Density-matrix bounds for azete (C₃H₃N) as the C1–C2 bond stretches, (8e, 8o)

The model geometry is planar Cs, with these bond lengths in Å: C1–C2 1.33; C1–C3 1.53; C2–N 1.53; C3–N 1.27; C1–H1 1.07; C2–H2 1.07; C3–H3 1.08. Angles: C3–C1–C2 86°, H1–C1–C2 137°, H2–C2–C1 140°, H3–C3–C1 136°. From there C1–C2 is set to r = 1.2, 1.33, 1.5, 1.6, 1.7, 1.9 and 2.1 Å, with the other exactly given coordinates fixed. At each point H is the Coulomb Hamiltonian of 8 electrons in the 8 natural orbitals of a ¹A′ CASSCF/def2-SVP solution, with 10 inner orbitals (9 a′, 1 a″) kept full. This finite model is defined by its integrals in double precision, and its lower bounds say nothing about the continuum.

Orbitals at 1.33 Å (Cs labels; main atomic weights):
1 (a′): σ(C1–C2, C1–H1); C1 2s 29%, H1 1s 20%, C1 2p 19%
2 (a′): σ(C1–C2, C1–H1); C1 2p 52%, H1 1s 23%
3 (a′): σ(C2–N); N 2p 50%, C2 2p 37%
4 (a″): π(C1–C2); C1 2p 51%, C2 2p 46%
5 (a″): π*(C1–C2); C2 2p 52%, C1 2p 47%
6 (a′): σ*(C2–N); C2 2p 38%, N 2p 35%
7 (a′): σ*(C1–C2, C1–H1); C1 2s 36%, H1 1s 20%, C2 2p 16%
8 (a′): σ*(C1–C2, C1–H1); C1 2p 40%, H1 1s 34%

E(r) is H's lowest singlet eigenvalue, in millihartree (mEh) from −169.510 hartree. The correlation energy will mean its depth below the restricted Hartree–Fock solution of H that is reached from Φ, the closed-shell determinant of these orbitals with most weight in that state. How do the lower bounds hold up along this path, and do MP2 or coupled cluster fall below them?

Energy bounds are rounded outwards (lower ones down, upper ones up), and MP2, CCSD and CCSD(T) energies towards E. The bounds' gaps, and the percentages that follow, come from the printed numbers.

⟨H⟩ is linear in the one- and two-electron density matrices (the moments), so its minimum under conditions that every state obeys is a lower bound, here certified in interval arithmetic. The minimizing moments are called the optimum. With annihilators a, occupations n = a†a and their total N, ⟨B†B⟩ ≥ 0 for any linear combination B of monomials aa (D), a†a† (Q) or a†a (G). For aaa (T1) or a†aa (T2), the three-electron terms cancel in ⟨B†B + BB†⟩ ≥ 0. The moments are spin-invariant, and obey the sum rules ⟨X(N − 8)⟩ = ⟨XS_z⟩ = 0 for X = 1 or a†a.

Full CI gives the trial state Ψ (¹A′), which is numerically exact, so the gaps below are the lower bounds' own slack.
r | natural occupations | weight of Φ | correlation energy | E ≤
1.2 Å | 1.99 1.98 1.97 1.94 0.06 0.03 0.02 0.01 | 0.94 | 95.1 | −73.147
1.33 Å | 1.98 1.98 1.97 1.91 0.09 0.03 0.02 0.02 | 0.92 | 108 | −107.734
1.5 Å | 1.98 1.97 1.96 1.84 0.16 0.03 0.03 0.02 | 0.88 | 129 | −88.980
1.6 Å | 1.98 1.97 1.96 1.77 0.23 0.04 0.03 0.02 | 0.84 | 144 | −61.233
1.7 Å | 1.98 1.97 1.94 1.66 0.34 0.06 0.03 0.02 | 0.78 | 162 | −27.560
1.9 Å | 1.98 1.97 1.89 1.24 0.76 0.11 0.04 0.02 | 0.57 | 206 | 47.414
2.1 Å | 1.98 1.96 1.77 1.24 0.76 0.22 0.04 0.02 | 0.53 | 189 | 130.666

Lower bounds, with each gap as a share of the correlation energy:
r | DQ | DQG | DQG+T1 | DQG+T1+T2
1.2 Å | −473 (420%) | −82.97 (10%) | −75.34 (2.3%) | −73.376 (0.24%)
1.33 Å | −675 (525%) | −118.54 (10%) | −110.37 (2.4%) | −108.054 (0.30%)
1.5 Å | −985 (695%) | −101.69 (9.9%) | −92.36 (2.6%) | −89.466 (0.38%)
1.6 Å | −1099 (721%) | −75.28 (9.8%) | −65.03 (2.6%) | −61.831 (0.42%)
1.7 Å | −1172 (706%) | −42.74 (9.4%) | −31.65 (2.5%) | −28.246 (0.42%)
1.9 Å | −1232 (621%) | 31.39 (7.8%) | 43.62 (1.8%) | 46.894 (0.25%)
2.1 Å | −1332 (774%) | 113.87 (8.9%) | 126.33 (2.3%) | 130.037 (0.33%)
mean seconds | 0.3 | 0.6 | 1.4 | 9.2

Next is the DQG optimum, uncertified. An eigenvalue is the least value of a condition's mean square over B with coefficients of norm 1 (– if above −10⁻⁵).
r | DQG gap | largest difference from Ψ's occupations | T1 eigenvalue | T2 eigenvalue | gap closed by T1
1.2 Å | 9.823 | 0.0085 | −0.0056 | −0.0080 | 78%
1.33 Å | 10.806 | 0.012 | −0.0061 | −0.0090 | 76%
1.5 Å | 12.71 | 0.018 | −0.0066 | −0.011 | 73%
1.6 Å | 14.047 | 0.019 | −0.0072 | −0.014 | 73%
1.7 Å | 15.18 | 0.0097 | −0.0089 | −0.018 | 73%
1.9 Å | 16.024 | 0.016 | −0.018 | −0.028 | 76%
2.1 Å | 16.796 | 0.021 | −0.026 | −0.043 | 74%

At 1.33 Å, Ψ has the leading weights |22220000⟩ 0.923, |22202000⟩ 0.035, |22020200⟩ 0.012 (digits are occupations of that point's natural orbitals, in order). The DQG optimum violates T2, for example on orbitals 3 [σ(C2–N)], 4 [π(C1–C2)], 5 [π*(C1–C2)] and 6 [σ*(C2–N)]. Take B₁ = a†₆↓a₅↑a₃↓ and B₂ = a†₆↓a₆↑a₄↓ (braces are anticommutators).
rounded mean of | Ψ | DQG
{B₁†, B₁} = n₃↓n₅↑(1−n₆↓) + (1−n₃↓)(1−n₅↑)n₆↓ = n₆↓ + n₃↓n₅↑ − n₃↓n₆↓ − n₅↑n₆↓ | 0.0551 | 0.0574
{B₂†, B₂} = n₄↓n₆↑(1−n₆↓) + (1−n₄↓)(1−n₆↑)n₆↓ | 0.0016 | −0.0001
{B₁†, B₂} = [(1−n₆↓) + n₆↓]a†₃↓a†₅↑a₆↑a₄↓ = a†₃↓a†₅↑a₆↑a₄↓ | 0.0062 | 0.0108
The last column's −0.0001 for B₂ is already impossible, and the cross term makes it worse. For B = B₁ − 4B₂, ⟨B†B + BB†⟩ = 0.0574 − 16×0.0001 − 8×0.0108 = −0.0306, against 0.0311 in Ψ. Alone, this 2×2 block gives E ≥ −118.47, closing 0.6% of the gap.

That optimum also violates T1, for example on orbitals 3 [σ(C2–N)], 6 [σ*(C2–N)] and 7 [σ*(C1–C2, C1–H1)]. Take B₁ = a₇↑a₆↓a₃↑ and B₂ = a₇↓a₆↑a₃↑.
rounded mean of | Ψ | DQG
{B₁†, B₁} = n₃↑n₆↓n₇↑ + (1−n₃↑)(1−n₆↓)(1−n₇↑) = 1 − n₃↑ − n₆↓ − n₇↑ + n₃↑n₆↓ + n₃↑n₇↑ + n₆↓n₇↑ | 0.0018 | −0.0001
{B₂†, B₂} = n₃↑n₆↑n₇↓ + (1−n₃↑)(1−n₆↑)(1−n₇↓) | 0.0015 | −0.0003
{B₁†, B₂} = [n₃↑ + (1−n₃↑)]a†₆↓a†₇↑a₇↓a₆↑ = a†₆↓a†₇↑a₇↓a₆↑ | −0.0002 | 0.0011
The last column's −0.0003 for B₂ is already impossible, and the cross term makes it worse. For B = B₁ − B₂, ⟨B†B + BB†⟩ = −0.0001 − 0.0003 − 2×0.0011 = −0.0026, against 0.0037 in Ψ. Alone, this 2×2 block gives E ≥ −118.52, closing 0.2% of the gap.

At 2.1 Å, where the DQG gap is largest in mEh, Ψ has the leading weights |22220000⟩ 0.527, |22202000⟩ 0.298, |22111100⟩ 0.067. The DQG optimum violates T2, for example on orbitals 3 [σ(C1–C2)], 4, 5 [mixed π] and 6 [σ*(C1–C2)]. Take B₁ = a†₅↓a₆↑a₄↑ and B₂ = a†₆↓a₆↑a₃↑.
rounded mean of | Ψ | DQG
{B₁†, B₁} = n₄↑(1−n₅↓)n₆↑ + (1−n₄↑)n₅↓(1−n₆↑) = n₅↓ − n₄↑n₅↓ + n₄↑n₆↑ − n₅↓n₆↑ | 0.351 | 0.383
{B₂†, B₂} = n₃↑n₆↑(1−n₆↓) + (1−n₃↑)(1−n₆↑)n₆↓ | 0.047 | 0.019
{B₁†, B₂} = −[n₆↑ + (1−n₆↑)]a†₄↑a†₆↓a₅↓a₃↑ = −a†₄↑a†₆↓a₅↓a₃↑ | −0.113 | −0.110
In the last column the cross term's size exceeds the Cauchy–Schwarz limit √(0.383×0.019) = 0.085. For B = B₁ + 3B₂, ⟨B†B + BB†⟩ = 0.383 + 9×0.019 − 6×0.110 = −0.106, against 0.096 in Ψ. Alone, this 2×2 block gives E ≥ 114.39, closing 3.1% of the gap.

That optimum also violates T1, for example on orbitals 3 [σ(C1–C2)], 4, 5 [mixed π] and 6 [σ*(C1–C2)]. Take B₁ = a₆↓a₆↑a₄↑ and B₂ = a₆↑a₅↓a₃↑.
rounded mean of | Ψ | DQG
{B₁†, B₁} = n₄↑n₆↑n₆↓ + (1−n₄↑)(1−n₆↑)(1−n₆↓) = 1 − n₄↑ − n₆↑ − n₆↓ + n₄↑n₆↑ + n₄↑n₆↓ + n₆↑n₆↓ | 0.349 | 0.384
{B₂†, B₂} = n₃↑n₅↓n₆↑ + (1−n₃↑)(1−n₅↓)(1−n₆↑) | 0.047 | 0.021
{B₁†, B₂} = −[n₆↑ + (1−n₆↑)]a†₄↑a†₆↓a₅↓a₃↑ = −a†₄↑a†₆↓a₅↓a₃↑ | −0.113 | −0.110
In the last column the cross term's size exceeds the Cauchy–Schwarz limit √(0.384×0.021) = 0.090. For B = B₁ + 3B₂, ⟨B†B + BB†⟩ = 0.384 + 9×0.021 − 6×0.110 = −0.087, against 0.094 in Ψ. Alone, this 2×2 block gives E ≥ 114.18, closing 1.8% of the gap.

MP2, CCSD (iterated from the CISD amplitudes) and CCSD(T) are floating-point values for the same H, on the restricted Hartree–Fock solution that Φ relaxes to. A value below a lower bound is marked with the first rung that shows it. Unmarked values lie above E.
r | HOMO–LUMO gap (hartree) | MP2 | CCSD | CCSD(T)
1.2 Å | 0.75 | −49.3 | −72.75 | −72.960
1.33 Å | 0.63 | −81.1 | −107.12 | −107.39
1.5 Å | 0.49 | −57.5 | −87.86 | −88.24
1.6 Å | 0.43 | −25.7 | −59.71 | −60.15
1.7 Å | 0.37 | 13.6 | −25.70 | −26.17
1.9 Å | 0.28 | 132.3 | 48.49 | 22.1 < DQG
2.1 Å | 0.31 | 272.6 | 150.1 | −175.8 < DQG
CCSD(T) is below this H's exact energy at 1.9 Å and 2.1 Å, at 2.1 Å by at least 130.037 − (−175.8) = 305.837 mEh (162% of the correlation energy).

One point's lower bound and another's upper bound enclose E(2.1 Å) − E(1.33 Å), which the trial energies put at 238.4.
conditions | at least | at most | width over that
DQG | 113.87 − (−107.734) = 221.604 | 130.666 − (−118.54) = 249.206 | 12%
DQG+T1 | 126.33 − (−107.734) = 234.064 | 130.666 − (−110.37) = 241.036 | 2.9%
DQG+T1+T2 | 130.037 − (−107.734) = 237.771 | 130.666 − (−108.054) = 238.72 | 0.40%
DQG proves that 1.33 Å is the lowest of these points in this orbital space, whereas DQ cannot rule out 1.2 Å, 1.5 Å, 1.6 Å, 1.7 Å, 1.9 Å or 2.1 Å.